The hyperfine ground state of an organic triplet with 12 nuclei

A spin 1, S₁, has H = Σ A S₁·I (model values, MHz) with 4 × ¹⁴N (I = 1, A = 30), 2 × ¹³C (I = 1/2, A = 10), 2 × ¹H (I = 1/2, A = 5) and 4 × ¹⁴N (I = 1, A = −2). Bound the lowest energy E₀.

Bounds are rounded outwards (lower ones down, upper ones up), term by term in the sums for δ. Errors come from the printed bounds.

E₀ is at least the sum of the minima of H's parts, and for spins a ≤ b a dot product lies between −a(b+1) and ab. Nucleus by nucleus, E₀ ≥ −4×30×1×(1 + 1) − 2×10×(1/2)×(1 + 1) − 2×5×(1/2)×(1 + 1) − 4×2×1×1 = −278.

Call the groups' total spins S₂ to S₅. A star of bonds has no sign problem, so by Perron–Frobenius the ground state has each at its largest size, K = 4×1 = 4 for S₂, 2×1/2 = 1 for S₃, 2×1/2 = 1 for S₄ and 4×1 = 4 for S₅. Lieb–Mattis gives its total spin, S = |4 + 1 + 1 − 4 − 1| = 1. The collinear state gives E₀ ≤ −1×(30×4 + 10×1 + 5×1 + 2×4) = −143, and group by group E₀ ≥ −30×1×(4 + 1) − 10×1×(1 + 1) − 5×1×(1 + 1) − 2×1×4 = −188.

Slice the couplings into nested layers, each with one coupling to a sum of spins S(…):
  20 S₁·S₂ ≥ −20×1×(4 + 1) = −100
  5 S₁·S(2,3) ≥ −5×1×(5 + 1) = −30
  5 S₁·S(2,3,4) ≥ −5×1×(6 + 1) = −35
  −2 S₁·S₅ ≥ −2×1×4 = −8
So E₀ ≥ −173.

The negative couplings give at least −8, and the positive ones can be treated better. Split S₁ into 2 spins 1/2, and minimize each alone. For spin 1/2 and A > 0 the ground state has every group up and the central spin down, mixed with single flip-flops. Its energy is −ΣAK/2 − δ, where the secular equation reads δ = Σ A²K/(2ΣAK + 2δ − A). Here 2ΣAK = 270 and A²K = 30²×4 = 3600, 10²×1 = 100, 5²×1 = 25. The right side falls with δ, so upper and lower bounds alternate, starting from half the largest A:
  δ ≤ 15 gives δ ≥ 3600/270 + 100/290 + 25/295 ≥ 13.33 + 0.34 + 0.08 = 13.75
  δ ≥ 13.75 gives δ ≤ 3600/267.5 + 100/287.5 + 25/292.5 ≤ 13.46 + 0.35 + 0.09 = 13.9
  δ ≤ 13.9 gives δ ≥ 3600/267.8 + 100/287.8 + 25/292.8 ≥ 13.442 + 0.347 + 0.085 = 13.874
  δ ≥ 13.874 gives δ ≤ 3600/267.748 + 100/287.748 + 25/292.748 ≤ 13.446 + 0.348 + 0.086 = 13.88
So E₀ ≥ −8 − 2×(270/4 + 13.88) = −170.76.

From above, couple spins of sizes a and b to c (a ⊗ b → c), step by step. In a coupled state Sᵢ acts as gᵢS(X) (projection theorem), with g = 1 at first. Joining X to Y adds the energy G times the product S(X)·S(Y), where G = Σ A gᵢgⱼ over the bonds between them:
  Align S(3,4) to 2: g = 1/2.
  S₁ with S₂, 1 ⊗ 4 → 3: product (12 − 2 − 20)/2 = −5, G = 30, energy −150; g scales by (2 − 5)/12 = −1/4 and 5/4.
  S(1,2) with S(3,4), 3 ⊗ 2 → 5: product (30 − 12 − 6)/2 = 6, G = 10×(−1/4)×(1/2) + 5×(−1/4)×(1/2) = −1.875, energy −11.25; g scales by (12 + 6)/30 = 3/5 and 2/5.
  S(1,2,3,4) with S₅, 5 ⊗ 4 → 1: product (2 − 30 − 20)/2 = −24, G = −2×(−3/20) = 0.3, energy −7.2.
So E₀ ≤ −150 − 11.25 − 7.2 = −168.45, with S = 1.

Diagonalizing 206 states certifies −170.26 ≤ E₀ ≤ −170.25 MHz. Measured from the upper end, and relative to the 27.25 that it gains below the collinear state, the errors are 395% for nuclei, 65% for groups, 10% for layers, 1.9% for δ and 6.6% for the coupled state. At total Sᶻ = 1, ⟨Sᶻ⟩ ≈ −0.471 for S₁, 2.228 for S₂, 0.601 for S₃, 0.636 for S₄ and −1.994 for S₅.